Josephson-coupled rotors on a graph of five sites and five bonds

Each site has an angle θᵢ of period 2π, with Lᵢ = −i∂/∂θᵢ and θᵢⱼ = θᵢ − θⱼ. Enclose the lowest eigenvalue E₀ of
  (a) H = L₁² + L₂² + 2L₃² + L₄² + L₅² − 20 cos θ₁₂ − 6 cos θ₂₃ − 60 cos θ₂₄ − 6 cos θ₃₄ − 20 cos θ₄₅
  (b) H = L₁² + L₂² + L₃² + L₄² + L₅² − 20 cos θ₁₂ − 60 cos θ₂₃ − 20 cos θ₂₄ − 60 cos θ₃₄ − 20 cos θ₄₅
  (c) H = L₁² + 2L₂² + 2L₃² + 2L₄² + L₅² − 40 cos θ₁₂ − 60 cos θ₂₃ − 40 cos θ₂₄ − 60 cos θ₃₄ − 40 cos θ₄₅
  (d) H = 2L₁² + L₂² + 3L₃² + 2L₄² + L₅² − 12 cos θ₁₂ − 60 cos θ₂₃ − 12 cos θ₂₄ − 6 cos θ₃₄ − 60 cos θ₄₅

Bounds are rounded outwards (lower ones down, upper ones up). Percentages come from the rounded numbers as printed.

(a) For positive ψ, the least value of Hψ/ψ is a lower bound (Barta). Take ln ψ = (3/2) cos θ₁₂ + (1/2) cos θ₂₃ + 3 cos θ₂₄ + (1/2) cos θ₃₄ + (3/2) cos θ₄₅. With aᵢⱼ for its coefficients and sᵢ = Σⱼ aᵢⱼ, Lᵢ²ψ/ψ = Σⱼ aᵢⱼ cos θᵢⱼ − (Σⱼ aᵢⱼ sin θᵢⱼ)², and by Cauchy–Schwarz the square is at most sᵢΣⱼ aᵢⱼ sin²θᵢⱼ. The sites have s = 3/2, 5, 1, 5, 3/2. For H = Σ CᵢLᵢ² − Σ Jᵢⱼ cos θᵢⱼ, a bond with cosine c then contributes at least −aᵢⱼ(Cᵢsᵢ + Cⱼsⱼ)(1 − c²) − [Jᵢⱼ − aᵢⱼ(Cᵢ + Cⱼ)]c:
  1–2, 4–5: −(39/4)(1 − c²) − 17c ≥ −2677/156, at c = 34/39
  2–3, 3–4: −(7/2)(1 − c²) − (9/2)c ≥ −277/56, at c = 9/14
  2–4: −30(1 − c²) − 54c ≥ −543/10, at c = 9/10
Adding the minima, E₀ ≥ −98.5134.

For an upper bound, take cos⁸(θ₁₂/2) cos⁴(θ₂₃/2) cos¹⁶(θ₂₄/2) cos⁸(θ₄₅/2). These bonds form a tree, so their angles are independent. A power n has ⟨cos θ⟩ = n/(n + 1), and adds n²/(8n − 4) to ⟨L²⟩ at each end. A bond outside the tree has the product of these means along its path, as the sines average to 0. So ⟨H⟩ = 2·(16/15) + 3·(4/7) + 2·(64/31) + 2·(16/15) − 20·(8/9) − 6·(4/5) − 60·(16/17) − 6·(4/5)·(16/17) − 20·(8/9) ≤ −91.2338.

Hence −98.5134 ≤ E₀ ≤ −91.2338, a gap of 35% of the trial energy's height above the classical minimum (112 − 91.2338 = 20.7662).

(b) Take ln ψ = (3/2) cos θ₁₂ + (5/2) cos θ₂₃ + cos θ₂₄ + (5/2) cos θ₃₄ + (3/2) cos θ₄₅. The sites have s = 3/2, 5, 5, 5, 3/2. The bonds give
  1–2, 4–5: −(39/4)(1 − c²) − 17c ≥ −2677/156, at c = 34/39
  2–3, 3–4: −25(1 − c²) − 55c ≥ −55, at c = 1
  2–4: −10(1 − c²) − 18c ≥ −181/10, at c = 9/10
Adding the minima, E₀ ≥ −162.4206.

For an upper bound, take cos⁸(θ₁₂/2) cos¹⁶(θ₂₃/2) cos¹⁶(θ₃₄/2) cos⁸(θ₄₅/2). So ⟨H⟩ = 2·(16/15) + 2·(64/31) + 2·(64/31) + 2·(16/15) − 20·(8/9) − 60·(16/17) − 20·(16/17)·(16/17) − 60·(16/17) − 20·(8/9) ≤ −153.6882.

Hence −162.4206 ≤ E₀ ≤ −153.6882, a gap of 33% of the trial energy's height above the classical minimum (180 − 153.6882 = 26.3118).

(c) Take ln ψ = 2 cos θ₁₂ + (3/2) cos θ₂₃ + cos θ₂₄ + 2 cos θ₃₄ + (3/2) cos θ₄₅. The sites have s = 2, 9/2, 7/2, 9/2, 3/2. The bonds give
  1–2: −22(1 − c²) − 34c ≥ −773/22, at c = 17/22
  2–3: −24(1 − c²) − 54c ≥ −54, at c = 1
  2–4: −18(1 − c²) − 36c ≥ −36, at c = 1
  3–4: −32(1 − c²) − 52c ≥ −425/8, at c = 13/16
  4–5: −(63/4)(1 − c²) − (71/2)c ≥ −71/2, at c = 1
Adding the minima, E₀ ≥ −213.7614.

For an upper bound, take cos¹⁰(θ₁₂/2) cos¹²(θ₂₃/2) cos¹²(θ₃₄/2) cos¹⁰(θ₄₅/2). So ⟨H⟩ = 3·(25/19) + 4·(36/23) + 4·(36/23) + 3·(25/19) − 40·(10/11) − 60·(12/13) − 40·(12/13)·(12/13) − 60·(12/13) − 40·(10/11) ≤ −197.1628.

Hence −213.7614 ≤ E₀ ≤ −197.1628, a gap of 39% of the trial energy's height above the classical minimum (240 − 197.1628 = 42.8372).

(d) Take ln ψ = cos θ₁₂ + 2 cos θ₂₃ + (1/2) cos θ₂₄ + (1/2) cos θ₃₄ + (5/2) cos θ₄₅. The sites have s = 1, 7/2, 5/2, 7/2, 5/2. The bonds give
  1–2: −(11/2)(1 − c²) − 9c ≥ −101/11, at c = 9/11
  2–3: −22(1 − c²) − 52c ≥ −52, at c = 1
  2–4: −(21/4)(1 − c²) − (21/2)c ≥ −21/2, at c = 1
  3–4: −(29/4)(1 − c²) − (7/2)c ≥ −445/58, at c = 7/29
  4–5: −(95/4)(1 − c²) − (105/2)c ≥ −105/2, at c = 1
Adding the minima, E₀ ≥ −131.8543.

For an upper bound, take cos⁴(θ₁₂/2) cos¹⁰(θ₂₃/2) cos⁶(θ₂₄/2) cos¹²(θ₄₅/2). So ⟨H⟩ = 3·(4/7) + 4·(25/19) + 3·(9/11) + 3·(36/23) − 12·(4/5) − 60·(10/11) − 12·(6/7) − 6·(10/11)·(6/7) − 60·(12/13) ≤ −120.3634.

Hence −131.8543 ≤ E₀ ≤ −120.3634, a gap of 39% of the trial energy's height above the classical minimum (150 − 120.3634 = 29.6366).